Bounds from concavity in the two-orbital Kanamori model on a two-dimensional net with four-rings and two sites per cell at n = 4/3

Spin-½ electrons move on an infinite two-dimensional lattice with sites A and B in each cell. Each site i also has a second orbital, labelled i′. Each cell's bonds, with the far end's cell offset in brackets, are of two types:
  α: A–B, A–B(0,1)
  β: B–B(1,0), B–B(1,1)
Coordination numbers are 2 for A, and 6 for B.

  H = Σ_bonds [−t T_ij − t′ T_i′j′] + Σ_sites [U d_i + U₂ d_i′ + ε′ n_i′ + U′ n_i n_i′ − J_H(2 S_i·S_i′ + (1/2) n_i n_i′ − P_ii′)],

with T_ij = Σ_σ (c†_iσ c_jσ + h.c.), n_i = n_i↑ + n_i↓, d_i = n_i↑ n_i↓, S_i the spin at i and P_ij = c†_i↑ c†_i↓ c_j↓ c_j↑ + h.c. Here t = 1, t′ = 0.2, U = 6, U₂ = 6, ε′ = 2, U′ = 3 and J_H = 1.5. There are n = 4/3 electrons per site, or 8/3 per cell, and e is the ground-state energy per site. What do energy bounds at other values of U′ prove about w = ⟨∂H/∂U′⟩ per site, in any ground state at U′ = 3?

Bounds on e and w are rounded outwards (lower ones down, upper ones up). Gaps come from the printed numbers.

Here w = 0.5⟨n_i n_i′ on A⟩ + 0.5⟨n_i n_i′ on B⟩, averaged over equivalent terms. The ground state at U′ = 3 is a trial state at any other U′, so e(U′) ≤ e(3) + (U′ − 3)w. A lower bound at a larger U′ therefore limits w from below, and one at a smaller U′ from above.

Lower bounds come from Anderson's argument. In a symmetry-averaged state equivalent terms have equal means, so one cell of H − μ Σ (n_i + n_i′) has the same mean as any cluster operator h with the same total coefficient for each type of term. That mean is at least the lowest level of h over all particle numbers, or the sum of these if several clusters share h. The coefficients are optimized on the sites A00 B00 (I) and B00 B10 (II), and then on A00 B00 B01 B11, there with T_ij and S_i·S_j allowed on further pairs, in 6 s a point. Sites are named by position, so B10 is site B of cell (1,0). Upper bounds are from mean-field states or strips in matrix-product states of bond dimension up to 64. The gap between the two is given relative to the energy that the upper bound gains over uncorrelated sites, filled at random so as to minimize just the on-site terms.

At U′ = 3, with sites numbered from 1 as listed, the coefficients on two sites, at μ = 3.11, round to
  h on I = −2 T_12 − 0.4 T_1′2′ + 1.5 P_11′ + 0.48 P_22′ − 3 S_1·S_1′ − 0.97 S_2·S_2′ + 6 d_1 + 6 d_1′ + 0.23 d_2 + 1.7 d_2′ + 2.25 n_1 n_1′ + 0.8 n_2 n_2′ − 1.11 n_1′ − 0.52 n_2′ − 3.11 n_1 − 0.39 n_2.
  h on II = −2 T_12 − 0.4 T_1′2′ + 1.02(P_11′ + P_22′)/2 − 2.03(S_1·S_1′ + S_2·S_2′)/2 + 5.77(d_1 + d_2)/2 + 4.3(d_1′ + d_2′)/2 + 1.45(n_1 n_1′ + n_2 n_2′)/2 − 0.59(n_1′ + n_2′)/2 − 2.72(n_1 + n_2)/2.
With 0, 1, 2, … electrons the lowest levels are about 0.00, −4.17, −6.277, −6.275, −5.58, −3.16, −0.21, 6.46, 15.87 on I; 0.00, −3.36, −5.542, −5.564, −5.06, −2.56, 0.47, 4.27, 9.25 on II. The proved minima give e ≥ [−6.2772 − 5.5645 + 3.11 × 8/3]/2 ≥ −1.775. A separate certificate, not shown, has less rounded coefficients, and its own minima over all particle numbers give −1.774.

At U′ = 6, the coefficients on two sites, at μ = 5.53, round to
  h on I = −2 T_12 − 0.4 T_1′2′ + 1.5 P_11′ + 0.89 P_22′ − 3 S_1·S_1′ − 0.87 S_2·S_2′ + 6 d_1 + 6 d_1′ + 1.14 d_2 + 5.24 d_2′ + 5.25 n_1 n_1′ + 1.39 n_2 n_2′ − 3.53 n_1′ − 0.96 n_2′ − 5.53 n_1 − 2.3 n_2.
  h on II = −2 T_12 − 0.4 T_1′2′ + 0.61(P_11′ + P_22′)/2 − 2.13(S_1·S_1′ + S_2·S_2′)/2 + 4.86(d_1 + d_2)/2 + 0.76(d_1′ + d_2′)/2 + 3.86(n_1 n_1′ + n_2 n_2′)/2 − 2.57(n_1′ + n_2′)/2 − 3.23(n_1 + n_2)/2.
The levels are about 0.00, −6.49, −10.510, −10.514, −9.49, −7.33, −0.59, 7.30, 20.30 on I; 0.00, −3.62, −6.204, −6.203, −6.09, −4.53, −2.86, 2.78, 9.46 on II. The proved minima give e ≥ [−10.5137 − 6.2041 + 5.53 × 8/3]/2 ≥ −0.986. A separate certificate with less rounded coefficients gives −0.985.

The table's other lower bounds, including all those on 4 sites, come from separate certificates that are not shown. Unless stated otherwise, what follows uses the better lower bound in each row.
U′ | lower bound, 2 sites | lower bound, 4 sites | upper bound | uncorrelated sites | gap
0 | −2.748 | −1.253 | – | – | –
0.75 | −2.482 | −0.958 | – | – | –
1.5 | −2.237 | −0.689 | 0.069 | 0.667 | 127%
2.25 | −2.001 | −0.437 | – | – | –
3 | −1.774 | −0.198 | 0.567 | 1.167 | 128%
4.5 | −1.351 | 0.227 | – | – | –
6 | −0.985 | 0.273 | 0.990 | 1.833 | 85%
9 | −0.665 | 0.275 | – | – | –
12 | −0.638 | 0.276 | – | – | –

The chords from U′ = 3 are:
  to 0: w ≤ (0.567 + 1.253)/3 ≤ 0.607
  to 0.75: w ≤ (0.567 + 0.958)/2.25 ≤ 0.678
  to 1.5: w ≤ (0.567 + 0.689)/1.5 ≤ 0.838
  to 2.25: w ≤ (0.567 + 0.437)/0.75 ≤ 1.339
  to 4.5: w ≥ (0.227 − 0.567)/1.5 ≥ −0.227
  to 6: w ≥ (0.273 − 0.567)/3 ≥ −0.098
  to 9: w ≥ (0.275 − 0.567)/6 ≥ −0.049
  to 12: w ≥ (0.276 − 0.567)/9 ≥ −0.033
So −0.033 ≤ w ≤ 0.607, from U′ = 12 and 0. The trial state has 0.331 (uncertified). With two sites the range is −0.134 to 1.105. The short chord to 4.5 is not the best, and over so small a step the gap 0.765 amounts to 0.51 in w.

At U′ = 1.5 the best chords go to 4.5 and 0: w ≥ (0.227 − 0.069)/3 ≥ 0.052 and w ≤ (0.069 + 1.253)/1.5 ≤ 0.882, against 0.333 in the trial state.
At U′ = 6 the best chords go to 12 and 0.75: w ≥ (0.276 − 0.990)/6 ≥ −0.119 and w ≤ (0.990 + 0.958)/5.25 ≤ 0.372, against 0.0003 in the trial state.
These two ranges overlap, so they do not prove that w changes at all. Concavity also fills in the table: e(3.75) is at least the average of −0.198 and 0.227, so at least 0.014, and at most 0.567 + 0.75 × (0.607) ≤ 1.023.